The transverse-field Ising model on a polyhedron of 10 triangles and 1 hexagon, at Γ = 1.5

With Pauli matrices on 9 sites, H = C − Γ Σ Xᵢ and C = Σ J ZᵢZⱼ over 18 bonds:
J = −1 on the path 1–2–…–9, 1–6, 1–7, 2–7, 2–8, 3–8, 4–8, 4–9, 5–9, 6–9, 7–9
Bound the lowest energy E₀.

Bounds are rounded outwards (lower ones down, upper ones up), and the values g(b) are rounded down before they are summed. Errors come from the printed bounds.

C is least, −18, in 2 configurations, such as all up. So −18 − 9×1.5 = −31.5 ≤ E₀ ≤ −18. Give each site half of its bonds' energy, of size at most ½Σ|J|. Xᵢ anticommutes with that, so E₀ ≥ −3×√(1.5² + 1.5²) − 3×√(1.5² + 2²) − 3×√(1.5² + 2.5²) ≥ −22.611.

No off-diagonal element is positive, so E₀ ≥ min Hψ/ψ over configurations, for any ψ > 0 (Barta). Take ψ = r^(C/2) with r = 0.708. If flipping site i raises C by 2bᵢ, then Hψ/ψ = Σ g(bᵢ) with g(b) = −b/2 − 1.5×0.708ᵇ, which is at least −2.767 at b = 5, −2.377 at 4, −2.033 at 3, −1.752 at 2, −1.562 at 1, −1.5 at 0, −1.619 at −1, −1.993 at −2, −2.727 at −3, −3.97 at −4, −5.932 at −5. The worst configuration at each value of C:
C | configurations | down spins of the worst | Hψ/ψ
−18 | 2 | {} | 3g(5) + 3g(4) + 3g(3) ≥ −21.531
−12 | 6 | {1} | 2g(5) + g(4) + 3g(3) + 2g(2) + g(−3) ≥ −20.241
−10 | 6 | {2} | g(5) + 2g(4) + 3g(3) + 2g(1) + g(−4) ≥ −20.714
−8 | 18 | {7} | g(4) + 4g(3) + 2g(2) + g(1) + g(−5) ≥ −21.507
−6 | 36 | {1,3} | g(5) + 3g(3) + 2g(2) + g(0) + 2g(−3) ≥ −19.324
−4 | 48 | {1,4} | 3g(3) + 2g(2) + 2g(1) + g(−3) + g(−4) ≥ −19.424
−2 | 66 | {3,7} | 2g(3) + 2g(2) + 2g(1) + g(0) + g(−3) + g(−5) ≥ −20.853
0 | 88 | {4,7} | 2g(2) + 5g(1) + g(−4) + g(−5) ≥ −21.216
2 | 108 | {3,4,7} | g(2) + 3g(1) + g(0) + 2g(−1) + g(−2) + g(−5) ≥ −19.101
4 | 90 | {3,5,7} | 3g(1) + 3g(0) + 2g(−3) + g(−5) ≥ −20.572
6 | 38 | {2,4,6} | 3g(1) + 3g(−1) + 3g(−4) ≥ −21.453
8 | 6 | {2,4,6,7} | 5g(−1) + 2g(−2) + g(−3) + g(−4) ≥ −18.778
So Barta's bound is E₀ ≥ −21.531.

The eigenvector certifies −20.66804 ≤ E₀ ≤ −20.66803. It has mean X ≈ 0.40, and weight ≈ 0.68 on the 2 minima of C. Optimized Barta and Rayleigh bounds, with sizes counted after symmetry, and errors from that upper end relative to the 2.66803 that it gains below −18:
  log ψ ∝ C (1 parameter): −21.521 (32%) and −20.317 (13%)
  a weight per bond (4 parameters): −21.377 (27%) and −20.319 (13%)
  + ZᵢZⱼ at distance 2 (8 parameters): −21.033 (14%) and −20.560 (4.0%)
  + all ZᵢZⱼ (9 parameters): −20.953 (11%) and −20.571 (3.6%)
  + any function of each bᵢ (15 parameters): −20.727 (2.2%) and −20.6590 (0.34%)
Minimizing ⟨H⟩ subject only to ⟨O†O⟩ ≥ 0 needs no enumeration. It gives −21.023 (13%; 30 moments) with O spanned by 1 and single Paulis, −21.023 (13%; 70 moments) with bond ZZ too and −20.695 (1.0%; 456 moments, 0.5 s) with all bond strings.

The two simple lower bounds at other fields, each retuned:
Γ | anticommutation ≥ | r | Barta ≥ | E₀ ≤
0.25 | −18.15 | 0.481 | −18.15 | −18.07
1 | −20.20 | 0.646 | −19.67 | −19.17
3 | −32.60 | 0.832 | −31.09 | −29.35
10 | −91.86 | 0.949 | −91.07 | −90.49